Anticommuting sets for an Ising–XXZ model on the complete bipartite graph of 2 + 3 sites

Each site has a spin ½ with Pauli matrices X, Y, Z, and a string is a product of these. Enclose the lowest eigenvalue E₀ of
  (a) H = −2Z₁Z₃ − 2Z₁Z₄ − 2Z₁Z₅ − 2Z₂Z₃ − 2Z₂Z₄ − 2Z₂Z₅ + X₂X₅ + Y₂Y₅ + X₁X₄ + Y₁Y₄
  (b) H = 4Z₁Z₃ + 4Z₁Z₄ + 4Z₁Z₅ + Z₂Z₃ + Z₂Z₄ + 4Z₂Z₅ + X₂X₄ + Y₂Y₄ + X₁X₅ + Y₁Y₅
  (c) H = −2Z₁Z₃ − 2Z₁Z₄ − 3Z₁Z₅ − Z₂Z₃ − Z₂Z₄ − 3Z₂Z₅ + X₂X₄ + Y₂Y₄ + 2X₁X₅ + 2Y₁Y₅

Bounds are rounded outwards (lower ones down, upper ones up). Percentages come from the rounded numbers as printed.

(a) Giving each term its own lowest eigenvalue, E₀ ≥ −16. These terms anticommute:
  Z₁Z₃ with X₁X₄, Y₁Y₄
  Z₁Z₅ with X₂X₅, Y₂Y₅, X₁X₄, Y₁Y₄
  Z₂Z₃ with X₂X₅, Y₂Y₅
  Z₂Z₄ with X₂X₅, Y₂Y₅, X₁X₄, Y₁Y₄
A sum Σ aP of mutually anticommuting strings squares to Σ a², so it is at least −√(Σ a²). Splitting the terms into such groups,
  −2Z₁Z₃ + X₁X₄ ≥ −√(4 + 1) = −√5
  −2Z₂Z₃ + X₂X₅ ≥ −√(4 + 1) = −√5
  −2Z₂Z₄ + Y₁Y₄ ≥ −√(4 + 1) = −√5
  −2Z₁Z₅ + Y₂Y₅ ≥ −√(4 + 1) = −√5
  −2Z₁Z₄ − 2Z₂Z₅ ≥ −4 (term by term)
and E₀ ≥ −4 − 4√5 ≥ −12.9443.

For an upper bound, take the uniform mixture with Z₁Z₃ = Z₁Z₄ = Z₂Z₄ = Z₂Z₅ = 1. Only products of the fixed strings have nonzero means, so ⟨Z₁Z₅⟩ = ⟨Z₂Z₃⟩ = 1, ⟨X₂X₅⟩ = ⟨Y₂Y₅⟩ = ⟨X₁X₄⟩ = ⟨Y₁Y₄⟩ = 0. This gives ⟨H⟩ = −2 − 2 − 2 − 2 − 2 − 2 = −12.

Hence −12.9443 ≤ E₀ ≤ −12, a gap of 7.9% of the trial energy's depth below the spectrum's mean (at 0). Numerically (uncertified) E₀ ≈ −12.0000, so the lower bound has all of the slack.

(b) Term by term, E₀ ≥ −22. These terms anticommute:
  Z₁Z₃ with X₁X₅, Y₁Y₅
  Z₁Z₄ with X₂X₄, Y₂Y₄, X₁X₅, Y₁Y₅
  Z₂Z₃ with X₂X₄, Y₂Y₄
  Z₂Z₅ with X₂X₄, Y₂Y₄, X₁X₅, Y₁Y₅
Grouping the terms,
  4Z₁Z₃ + X₁X₅ ≥ −√(16 + 1) = −√17
  Z₂Z₃ + X₂X₄ ≥ −√(1 + 1) = −√2
  4Z₁Z₄ + Y₂Y₄ ≥ −√(16 + 1) = −√17
  4Z₂Z₅ + Y₁Y₅ ≥ −√(16 + 1) = −√17
  Z₂Z₄ + 4Z₁Z₅ ≥ −5 (term by term)
and E₀ ≥ −5 − √2 − 3√17 ≥ −18.7836.

Putting a = ⟨P⟩ gives Σ⟨P⟩² ≤ 1 on any such set. These inequalities can be added with weights, even where the sets overlap. The weighted sets
  4 × {Z₁Z₄, X₂X₄}
  1 × {Z₂Z₄}
  1 × {Z₂Z₃, Y₂Y₄}
  1 × {Z₁Z₄, Y₂Y₄}
  4 × {Z₁Z₃, X₁X₅}
  5 × {Z₁Z₅}
  2 × {Z₂Z₅, Y₂Y₄}
  1 × {Z₁Z₃, Y₁Y₅}
  3 × {Z₂Z₅, Y₁Y₅}
add up to 5⟨Z₁Z₃⟩² + 5⟨Z₁Z₄⟩² + 5⟨Z₁Z₅⟩² + ⟨Z₂Z₃⟩² + ⟨Z₂Z₄⟩² + 5⟨Z₂Z₅⟩² + 4⟨X₂X₄⟩² + 4⟨Y₂Y₄⟩² + 4⟨X₁X₅⟩² + 4⟨Y₁Y₅⟩² ≤ 22. By Cauchy–Schwarz, with each squared coupling divided by its coefficient in that sum,
  ⟨H⟩² ≤ 22·(16/5 + 16/5 + 16/5 + 1 + 1 + 16/5 + 1/4 + 1/4 + 1/4 + 1/4) = 1738/5,
so E₀ ≥ −18.6441.

For an upper bound, start from the uniform mixture with Z₁Z₃ = Z₁Z₄ = Z₁Z₅ = Z₂Z₅ = −1. With c = cos θ and s = sin θ, U = exp(iθG/2) has U†PU = cP + i·sPG if P anticommutes with G. Apply U in turn for
  G = X₂Y₄Z₅, c₁ = 40/41, s₁ = 9/41
  G = X₁Z₃Y₅, c₂ = 40/41, s₂ = 9/41
Only products of the fixed strings have nonzero means in the starting state, so ⟨Z₁Z₃⟩ = −c₂ = −40/41, ⟨Z₁Z₄⟩ = ⟨Z₂Z₅⟩ = −c₁c₂ = −1600/1681, ⟨Z₁Z₅⟩ = ⟨Z₂Z₄⟩ = −1, ⟨Z₂Z₃⟩ = −c₁ = −40/41, ⟨X₂X₄⟩ = ⟨Y₂Y₄⟩ = −s₁ = −9/41, ⟨X₁X₅⟩ = ⟨Y₁Y₅⟩ = −s₂ = −9/41. This gives ⟨H⟩ = 4·(−40/41) + 4·(−1600/1681) + 4·(−1) − 40/41 − 1 + 4·(−1600/1681) − 9/41 − 9/41 − 9/41 − 9/41 ≤ −18.3706.

Hence −18.6441 ≤ E₀ ≤ −18.3706, a gap of 1.5% of the trial energy's depth below the spectrum's mean (at 0). Numerically E₀ ≈ −18.3959, so the lower bound has 91% of the slack.

(c) Term by term, E₀ ≥ −18. Grouping the terms,
  −2Z₁Z₃ + 2X₁X₅ ≥ −√(4 + 4) = −2√2
  −Z₂Z₃ + X₂X₄ ≥ −√(1 + 1) = −√2
  −2Z₁Z₄ + Y₂Y₄ ≥ −√(4 + 1) = −√5
  −3Z₂Z₅ + 2Y₁Y₅ ≥ −√(9 + 4) = −√13
  −Z₂Z₄ − 3Z₁Z₅ ≥ −4 (term by term)
and E₀ ≥ −4 − 3√2 − √5 − √13 ≥ −14.0843.

The weighted sets
  4 × {Z₁Z₄, X₂X₄}
  2 × {Z₂Z₄}
  3 × {Z₂Z₃, Y₂Y₄}
  1 × {Z₁Z₄, Y₂Y₄}
  6 × {Z₁Z₃, X₁X₅}
  1 × {Z₁Z₄, X₁X₅}
  7 × {Z₁Z₅}
  1 × {Z₂Z₅, X₁X₅}
  8 × {Z₂Z₅, Y₁Y₅}
add up to 6⟨Z₁Z₃⟩² + 6⟨Z₁Z₄⟩² + 7⟨Z₁Z₅⟩² + 3⟨Z₂Z₃⟩² + 2⟨Z₂Z₄⟩² + 9⟨Z₂Z₅⟩² + 4⟨X₂X₄⟩² + 4⟨Y₂Y₄⟩² + 8⟨X₁X₅⟩² + 8⟨Y₁Y₅⟩² ≤ 33. By Cauchy–Schwarz,
  ⟨H⟩² ≤ 33·(4/6 + 4/6 + 9/7 + 1/3 + 1/2 + 9/9 + 1/4 + 1/4 + 4/8 + 4/8) = 1375/7,
so E₀ ≥ −14.0153.

For an upper bound, take the uniform mixture with Z₁Z₃ = Z₁Z₄ = Z₁Z₅ = Z₂Z₅ = 1. Then ⟨Z₂Z₃⟩ = ⟨Z₂Z₄⟩ = 1, ⟨X₂X₄⟩ = ⟨Y₂Y₄⟩ = ⟨X₁X₅⟩ = ⟨Y₁Y₅⟩ = 0. This gives ⟨H⟩ = −2 − 2 − 3 − 1 − 1 − 3 = −12.

Hence −14.0153 ≤ E₀ ≤ −12, a gap of 17% of the trial energy's depth below the spectrum's mean (at 0). Numerically E₀ ≈ −12.0000, so the lower bound has all of the slack.